Where Temple's bound loses for ¹A₁, ³T₂ and ¹T₂ in two electrons on five charges 1/2 (centred tetrahedron, R = 3 bohr)

Two electrons move in the continuum around fixed point charges: X(2), X(3), X(4) and X(5) form a regular tetrahedron, at a distance R from X(1) at its centre, where R = 3. In atomic units Ĥ = h₁ + h₂ + 1/r₁₂, with h = −∇²/2 − (1/2)/r_X(1) − (1/2)/r_X(2) − (1/2)/r_X(3) − (1/2)/r_X(4) − (1/2)/r_X(5). Energies omit the Coulomb energy among the centres, 4·(1/4)/3 + 6·(1/4)/4.899 ≈ 0.640. The point group is Td, with X(1) at (0, 0, 0) and X(2) at (1.73, 1.73, 1.73) and the others placed by symmetry. In each of the sectors ¹A₁ (totally symmetric), ³T₂ (transforming like z) and ¹T₂, the levels are E₀ ≤ E₁ ≤ …, with each multiplet counted once. How is a trial function's residual spread over kinetic energy, and what does weighting it gain?

Bounds are rounded outwards (lower ones and ρ down, upper ones up), and gaps and percentages come from the printed numbers. Gaps, w and w·m are rounded up, and shares of ‖r‖² down.

Certified lower bounds on the levels of h include −0.7622 (1a₁), −0.5263 (1t₂), −0.3911 (2a₁), −0.3289 (2t₂) and −0.2577 (3t₂). Their sums bound the levels of Ĥ, as the repulsion is positive. Bazley's projection, 1/r₁₂ ≥ (Q r₁₂ Q)⁻¹ with Q spanned by the pairs of 40 orbitals, restores part of it:

sector | some low configurations without repulsion | Bazley's E₀ ≥ | Bazley's E₁ ≥
¹A₁ | (1a₁)² −1.5244, 1a₁ 2a₁ −1.1533, (1t₂)² −1.0526 | −1.1891 | −0.9207
³T₂ | 1a₁ 1t₂ −1.2885, 1a₁ 2t₂ −1.0911, 1a₁ 3t₂ −1.0199 | −1.0561 | −0.9008
¹T₂ | 1a₁ 1t₂ −1.2885, 1a₁ 2t₂ −1.0911, (1t₂)² −1.0526 | −1.0034 | −0.9056

For a normalized ψ of K symmetrized correlated Gaussians, λ = ⟨Ĥ⟩ is an upper bound and r = (Ĥ − λ)ψ is the residual. If λ < ρ ≤ E₁, then (Ĥ − E₀)(Ĥ − ρ) ≥ 0, which gives Temple's E₀ ≥ λ − ‖r‖²/(ρ − λ). Even with half its kinetic energy, h is certified to stay above −0.94. So with T the electrons' kinetic energy and any s > 0, Ĥ + c ≥ (T + s)/2 for c = 1.88 + s/2. Dividing the product by Ĥ + c discounts the residual's short wavelengths, and gives the weighted bound E₀ ≥ λ − μ(ρ + c)/(ρ − λ) for a certified μ ≥ 2⟨r|(T + s)⁻¹|r⟩. Both norms are rounded up far enough to cover the rounding of λ.

Both norms come from m(t) = ⟨r|exp(−tT)|r⟩, in which kinetic energies above about 1/t are damped: ‖r‖² = m(0), and μ must be at least 2∫exp(−st)m(t)dt over t > 0. That integrand is convex, so trapezoids overestimate it, and any μ ≥ Σ w·m will do. The weight w is exp(−st) times the lengths of the intervals beside t, with 2/s for the unbounded one. Each sector's first table has m for several bases, and that sum for the largest, all rounded up. Its second compares some smaller bases' gaps with their error, estimated by the height δ of their λ above the best one.

¹A₁ has ρ = −0.921, s = 0.5 and c = 2.13:

t | m, K = 4 | m, K = 16 | m, K = 64 | w | w·m
0 | 0.0557 | 0.0137 | 0.00215 | 0.000100 | 2.15×10⁻⁷
0.0001 | not computed | not computed | 0.000354 | 0.000500 | 1.77×10⁻⁷
0.0005 | not computed | not computed | 0.000123 | 0.00190 | 2.34×10⁻⁷
0.002 | not computed | 0.00383 | 4.91×10⁻⁵ | 0.00950 | 4.67×10⁻⁷
0.01 | 0.0314 | 0.00119 | 1.58×10⁻⁵ | 0.0478 | 7.56×10⁻⁷
0.05 | 0.0153 | 0.000440 | 4.84×10⁻⁶ | 0.186 | 9.01×10⁻⁷
0.2 | 0.00492 | 0.000135 | 1.25×10⁻⁶ | 0.860 | 1.08×10⁻⁶
1 | 0.000643 | 1.69×10⁻⁵ | 1.25×10⁻⁷ | 2.92 | 3.65×10⁻⁷

The sum is at most 4.20×10⁻⁶. With μ = 4.20×10⁻⁶ and λ = −1.1847510 the gap is 4.20×10⁻⁶·1.209/0.2637510 ≤ 0.0000193, against Temple's 0.00215/0.2637510 ≤ 0.00816. So E₀ ∈ [−1.1847703, −1.1847510].

K | λ | δ | ‖r‖² | μ | Temple gap/δ | weighted gap/δ
1 | −1.154 | 0.0308 | 0.0922 | 0.0577 | 13 | 9.7
2 | −1.169 | 0.0158 | 0.0803 | 0.0340 | 20 | 10
4 | −1.1802 | 0.00455 | 0.0557 | 0.0111 | 47 | 11
8 | −1.18386 | 0.000891 | 0.0303 | 0.00218 | 129 | 11
16 | −1.18460 | 0.000151 | 0.0137 | 0.000370 | 344 | 11

³T₂ has ρ = −0.901, s = 0.5 and c = 2.13:

t | m, K = 8 | m, K = 32 | m, K = 128 | w | w·m
0 | 0.0277 | 0.00736 | 0.00145 | 0.000100 | 1.45×10⁻⁷
0.0001 | not computed | not computed | 0.000147 | 0.000500 | 7.35×10⁻⁸
0.0005 | not computed | not computed | 5.11×10⁻⁵ | 0.00190 | 9.71×10⁻⁸
0.002 | not computed | 0.00105 | 1.90×10⁻⁵ | 0.00950 | 1.81×10⁻⁷
0.01 | 0.00914 | 0.000413 | 7.52×10⁻⁶ | 0.0478 | 3.60×10⁻⁷
0.05 | 0.00357 | 0.000129 | 2.95×10⁻⁶ | 0.186 | 5.49×10⁻⁷
0.2 | 0.00157 | 4.20×10⁻⁵ | 9.83×10⁻⁷ | 0.860 | 8.46×10⁻⁷
1 | 0.000281 | 5.58×10⁻⁶ | 1.17×10⁻⁷ | 2.92 | 3.42×10⁻⁷

The sum is at most 2.60×10⁻⁶. With μ = 2.60×10⁻⁶ and λ = −1.0544542 the gap is 2.60×10⁻⁶·1.229/0.1534542 ≤ 0.0000209, against Temple's 0.00145/0.1534542 ≤ 0.00945. So E₀ ∈ [−1.0544751, −1.0544542].

K | λ | δ | ‖r‖² | μ | Temple gap/δ | weighted gap/δ
2 | −1.039 | 0.0155 | 0.0609 | 0.0260 | 28 | 15
4 | −1.0494 | 0.00505 | 0.0431 | 0.00966 | 58 | 16
8 | −1.0526 | 0.00185 | 0.0277 | 0.00356 | 99 | 16
16 | −1.05409 | 0.000364 | 0.0172 | 0.000804 | 309 | 18
32 | −1.054407 | 4.72×10⁻⁵ | 0.00736 | 0.000122 | 1016 | 21

¹T₂ has ρ = −0.906, s = 0.5 and c = 2.13:

t | m, K = 8 | m, K = 32 | m, K = 128 | w | w·m
0 | 0.0412 | 0.0110 | 0.00182 | 0.000500 | 9.10×10⁻⁷
0.0005 | not computed | not computed | 0.000139 | 0.00200 | 2.78×10⁻⁷
0.002 | not computed | 0.00252 | 5.00×10⁻⁵ | 0.00950 | 4.75×10⁻⁷
0.01 | 0.0198 | 0.000812 | 1.77×10⁻⁵ | 0.0478 | 8.47×10⁻⁷
0.05 | 0.00829 | 0.000291 | 6.75×10⁻⁶ | 0.186 | 1.26×10⁻⁶
0.2 | 0.00288 | 0.000102 | 2.26×10⁻⁶ | 0.860 | 1.95×10⁻⁶
1 | 0.000449 | 1.25×10⁻⁵ | 2.92×10⁻⁷ | 2.92 | 8.53×10⁻⁷

The sum is at most 6.58×10⁻⁶. With μ = 6.58×10⁻⁶ and λ = −0.9996959 the gap is 6.58×10⁻⁶·1.224/0.0936959 ≤ 0.0000860, against Temple's 0.00182/0.0936959 ≤ 0.0195. So E₀ ∈ [−0.9997819, −0.9996959].

K | λ | δ | ‖r‖² | μ | Temple gap/δ | weighted gap/δ
1 | −0.951 | 0.0487 | 0.0876 | 0.0738 | 40 | 41
2 | −0.974 | 0.0257 | 0.0808 | 0.0459 | 46 | 32
4 | −0.988 | 0.0117 | 0.0635 | 0.0198 | 66 | 25
8 | −0.9964 | 0.00330 | 0.0412 | 0.00671 | 138 | 28

At most 2.72 m(t) of ‖r‖² can lie at kinetic energies T < 1/t, so the rest lies higher. That share is shown for the largest basis, using a lower bound on its ‖r‖². The table also gives the factors by which the error and the two norms fall as K grows, and the enclosure's width relative to the ionization energy (the ion's ground energy, from a separate trial function, less this level's upper bound: −0.762 + 1.184 = 0.422 for ¹A₁, −0.762 + 1.054 = 0.292 for ³T₂, −0.762 + 0.999 = 0.237 for ¹T₂).

sector | share of ‖r‖² | K | δ falls by | μ by | ‖r‖² by | width | seconds for the largest basis
¹A₁ | 1 − 2.72·0.000123/0.00214 ≥ 84% at T > 2000 | 4 → 16 | 30 | 30 | 4.1 | 0.0046% | 83
³T₂ | 1 − 2.72·0.000147/0.00144 ≥ 72% at T > 10000 | 8 → 32 | 39 | 29 | 3.8 | 0.0072% | 110
¹T₂ | 1 − 2.72·0.000139/0.00181 ≥ 79% at T > 2000 | 2 → 8 | 7.8 | 6.8 | 2.0 | 0.036% | 110